Bounds on the spin states of a dimer of e_g ions with two electrons

The cluster has four orbitals and two electrons, with model parameters in eV:
- ion A: orbitals z² and x²−y² at ε = 0; U = 5, J = 0.8
- ion B: orbitals z² and x²−y² at ε = −0.5; U = 5, J = 0.8
Each atom has Σ εᵢnᵢ + U Σ nᵢ↑nᵢ↓, plus Kanamori's (U − 5J/2)nᵢnⱼ − 2J Sᵢ·Sⱼ + J(c†ᵢ↑c†ᵢ↓cⱼ↓cⱼ↑ + h.c.) for each pair of its orbitals. The hopping −t Σσ (c†ᵢσ cⱼσ + h.c.) has t = 0.8 for A(z²)–B(z²); t = 0.4 for A(x²−y²)–B(x²−y²).

E(S) is this finite model's lowest energy with total spin S, measured from −0.5 eV, the rounded minimum without hopping. Which spin is lowest, and how much of the Hilbert space does a proof need?

Bounds are rounded outwards (lower ones down, upper ones up, after a tiny safety margin that can shift even round values). Differences and percentages come from the printed numbers.

Write n(s) for an atom with n electrons and spin s. The atomic multiplets used below are
- A: 0(0) at 0; 1(1/2) at 0; 2(1) at 2.6; 2(0) at 4.2 and 5.8
- B: 0(0) at 0; 1(1/2) at −0.5; 2(1) at 1.6; 2(0) at 3.2 and 4.8

Sort the states of spin S into classes by the multiplet on each atom. If a state's parts have lengths xₖ, then ⟨H⟩ ≥ Σ fₖxₖ² − 2Σ τₖₗxₖxₗ, where fₖ is class k's atomic energy and τₖₗ, for l < k, is the norm of the hopping between two classes. So this comparison matrix's lowest eigenvalue bounds E(S) from below. H also conserves the parity of the electron count in each of {A(z²), B(z²)} and {A(x²−y²), B(x²−y²)}, so each parity sector can have its own matrix, and E(S) is at least the least of their bounds. Numerically a lowest state lies in (even, even) for S = 0 and (odd, odd) for S = 1. There the matrix has five classes for S = 0 and three classes for S = 1.

class | A B | f | τ to earlier rows, S = 0 | τ to earlier rows, S = 1 | x² at the bound, S = 0 | true weight
1 | 1(1/2) 1(1/2) | 0 | – | – | 0.899 | 0.913
2 | 0(0) 2(1) | 2.1 | no such state | 0.894 to 1 | – | –
3 | 2(1) 0(0) | 3.1 | no such state | 0.894 to 1 | – | –
4 | 0(0) 2(0) | 3.7 | 0.894 to 1 | no such state | 0.039 | 0.036
5 | 2(0) 0(0) | 4.7 | 0.894 to 1 | no such state | 0.026 | 0.024
6 | 0(0) 2(0) | 5.3 | 0.894 to 1 | no such state | 0.021 | 0.016
7 | 2(0) 0(0) | 6.3 | 0.894 to 1 | no such state | 0.015 | 0.011

With their entries unrounded, the matrices' lowest eigenvalues are at least −0.5897 and −0.5254. Next, keep all states below a cut in f. Alone they give an upper bound. Keeping their coupling to the rest, whose own block is replaced by floors from its comparison matrix, gives a lower bound. For S = 0 the cuts keep 4, 4 and 9 of 10 states. The last row is a verified diagonalization, and the others took 0.03 s in all.

method | E(0) | E(1)
classes by charge alone | ≥ −0.5456 | ≥ −0.5254
classes by multiplet | ≥ −0.5897 | ≥ −0.5254
classes by multiplet and parity | ≥ −0.5897 | ≥ −0.5254
cut at 1 eV | [−0.485, 0.001] | [−0.482, 0.001]
cut at 3 eV | [−0.485, 0.001] | [−0.482, −0.329]
cut at 6 eV | [−0.4849, −0.4150] | [−0.4816, −0.4815]
all states | [−0.48484, −0.48483] | [−0.48152, −0.48151]

For S = 0 the multiplet bound in the sector shown misses the last row's upper end by 0.10487 eV, or 22% of |E(0)|, which measures the gain from hopping. Making the true state's couplings between classes all negative changes nothing, so the slack comes from its parts not attaining the norms and floors. Finer classes needn't help: for S = 0, splitting the charge classes by multiplet lowers the bound. The ground state is a singlet, and the triplet is 3.31 to 3.33 meV higher. Given its upper bound, the rows down to the cut at 1 eV already exclude the other spin shown.

With every hopping scaled, the bound by multiplet and parity and a numerical eigenvector give these brackets.

factor | E(0) | E(1) | width/|E(0)|
0.25 | [−0.0412, −0.0332] | [−0.0393, −0.0355] | 24%
0.5 | [−0.161, −0.130] | [−0.151, −0.136] | 24%
1.5 | [−1.192, −0.992] | [−1.016, −0.937] | 20%
2 | [−1.893, −1.593] | [−1.561, −1.447] | 19%